Confining the equilibrium size of ³T₂ in two electrons on four charges 1/2 (regular tetrahedron)

Two electrons move in the continuum around fixed point charges: X(1), X(2), X(3) and X(4) form a regular tetrahedron of edge R. In atomic units Ĥ = h₁ + h₂ + 1/r₁₂ + C/R, with h = −∇²/2 − (1/2)/r_X(1) − (1/2)/r_X(2) − (1/2)/r_X(3) − (1/2)/r_X(4). Here C/R is the centres' exact repulsion, so C is 6·(1/4)/1 = 1.5. The point group is Td, with X(1) at (0.35, 0.35, 0.35)R, X(2) at (−0.35, −0.35, 0.35)R, X(3) at (0.35, −0.35, −0.35)R and X(4) at (−0.35, 0.35, −0.35)R. E(R) is the lowest level in ³T₂ (transforming like z). Where is its minimum, with the shape held fixed?

Bounds are rounded outwards (lower ones down, upper ones up), and each chord's constant term comes from its rounded slope. Gaps and percentages come from the printed numbers, and the gaps are rounded up.

At each size, h is replaced by certified lower bounds on its levels, and 1/r₁₂ by the smaller (Q r₁₂ Q)⁻¹ on a set Q of orbital pairs. That is Bazley's lower bound on E, and it also gives a ρ below the next level. A normalized ψ of K correlated Gaussians gives the upper bound λ, with residual r = (Ĥ − λ)ψ. For a shift c that makes Ĥ + c positive, (Ĥ − E)(Ĥ − ρ)/(Ĥ + c) ≥ 0. This weighted form of Temple's inequality puts E within the gap μ(ρ + c)/(ρ − λ) of λ, for a certified μ ≥ ⟨r|(Ĥ + c)⁻¹|r⟩, rounded up far enough to cover the rounding of λ. An uncertified scan with a small basis locates the well and guides the choice of sizes. At R = 3.4, where ρ = −0.318 and c = 1.429:

K | λ | weighted gap
8 | −0.3930 | 0.00205·1.111/0.0750 ≤ 0.0304
16 | −0.39383 | 0.000337·1.111/0.07583 ≤ 0.00494
32 | −0.393959 | 4.75×10⁻⁵·1.111/0.075959 ≤ 0.000695
64 | −0.393975 | 9.93×10⁻⁶·1.111/0.075975 ≤ 0.000146
128 | −0.3939787 | 1.47×10⁻⁶·1.111/0.0759787 ≤ 0.0000215

The well's lowest upper bound is U = −0.3939787, at R = 3.4. Other sizes, each with its own c, can do with fewer Gaussians where they lie well above that:

R | Bazley | ρ | K | λ | weighted gap | best lower bound L | seconds
0.9 | 0.1569 | 0.204 | 8 | 0.1613 | 0.00504·2.998/0.0427 ≤ 0.3539 | 0.1569 | 12
2 | −0.3403 | −0.263 | 8 | −0.3363 | 0.00360·1.617/0.0733 ≤ 0.0795 | −0.3403 | 12
2.9 | −0.3937 | −0.319 | 64 | −0.389779 | 1.35×10⁻⁵·1.234/0.070779 ≤ 0.000236 | −0.390015 | 25
3.25 | −0.3953 | −0.320 | 128 | −0.3936351 | 1.41×10⁻⁶·1.129/0.0736351 ≤ 0.0000217 | −0.3936568 | 61
3.355 | −0.3956 | −0.318 | 128 | −0.3939415 | 1.26×10⁻⁶·1.105/0.0759415 ≤ 0.0000184 | −0.3939599 | 60
3.4 | −0.3956 | −0.318 | 128 | −0.3939787 | 1.47×10⁻⁶·1.111/0.0759787 ≤ 0.0000215 | −0.3940002 | 69
3.465 | −0.3956 | −0.318 | 128 | −0.3939427 | 1.05×10⁻⁶·1.08/0.0759427 ≤ 0.0000150 | −0.3939577 | 68
3.58 | −0.3952 | −0.318 | 128 | −0.3936437 | 1.15×10⁻⁶·1.074/0.0756437 ≤ 0.0000164 | −0.3936601 | 71
4 | −0.3920 | −0.310 | 64 | −0.3906000 | 7.98×10⁻⁶·0.855/0.0806000 ≤ 0.0000847 | −0.3906847 | 26
5.7 | −0.3670 | −0.285 | 8 | −0.3654 | 0.00117·0.712/0.0804 ≤ 0.0104 | −0.3670 | 12
12 | −0.2991 | −0.243 | 8 | −0.29814 | 0.000469·0.772/0.05514 ≤ 0.00657 | −0.2991 | 11
25 | −0.2708 | −0.198 | 8 | −0.27004 | 0.000181·0.882/0.07204 ≤ 0.00222 | −0.2708 | 14

Scaling lengths by R turns R²Ĥ into a kinetic energy plus R times a fixed potential, so R²E is concave and lies above its chords. Between sizes a and b, R²(E − U) is therefore at least its own chord less |U|(R − a)(b − R). Give each size with L > U the reach w = R√((L − U)/|U|), rounded down. By Cauchy–Schwarz, E stays above U between two sizes whose reaches add up to more than the step between them:

R | L − U | w | w + next w, against the step
0.9 | 0.5508787 | 1.06 | 1.798 > 1.1
2 | 0.0536787 | 0.738 | 1.028 > 0.9
2.9 | 0.0039637 | 0.29 | 0.3828 > 0.35
3.25 | 0.0003219 | 0.0928 | 0.1159 > 0.105
3.355 | 0.0000188 | 0.0231 | —
3.4 | −0.0000215 | no reach | —
3.465 | 0.0000210 | 0.0252 | 0.1262 > 0.115
3.58 | 0.0003186 | 0.101 | 0.466 > 0.42
4 | 0.0032940 | 0.365 | 1.855 > 1.7
5.7 | 0.0269787 | 1.49 | 7.37 > 6.3
12 | 0.0948787 | 5.88 | 19.78 > 13
25 | 0.1231787 | 13.9 | —

For small R, uniting the centres and dropping the electrons' repulsion (1s 2s, charge 2) gives E ≥ −2.5 + 1.5/R, which is at least −0.36 up to R = 0.7. Its reach there is 0.205, and 1.265 > 0.2 joins it to R = 0.9. For large R, the lowest level of h is above −0.1852 at R = 25 and never falls on stretching (Lieb and Simon), so from there on E ≥ −0.3704 > U. Over all R, then, E is lowest between R = 3.355 and 3.465 (±1.6%). The chords there, rounded down to R²E ≥ 4.5286338 − 2.6715518R and 4.6150257 − 2.6969612R, keep E above −0.394004 and −0.394018, so that minimum is in [−0.394018, −0.3939787]. The minimum is between 0.1439787 and 0.144018 below separated centres with one 1s electron on a charge 1/2 and one 1s electron on another charge 1/2 (−1/8 − 1/8 = −0.25), a depth known to ±0.014%. Other ways of breaking up, or of changing shape, may lie lower. Bazley's bounds alone first exceed U at R = 2.9 and 4, going outwards.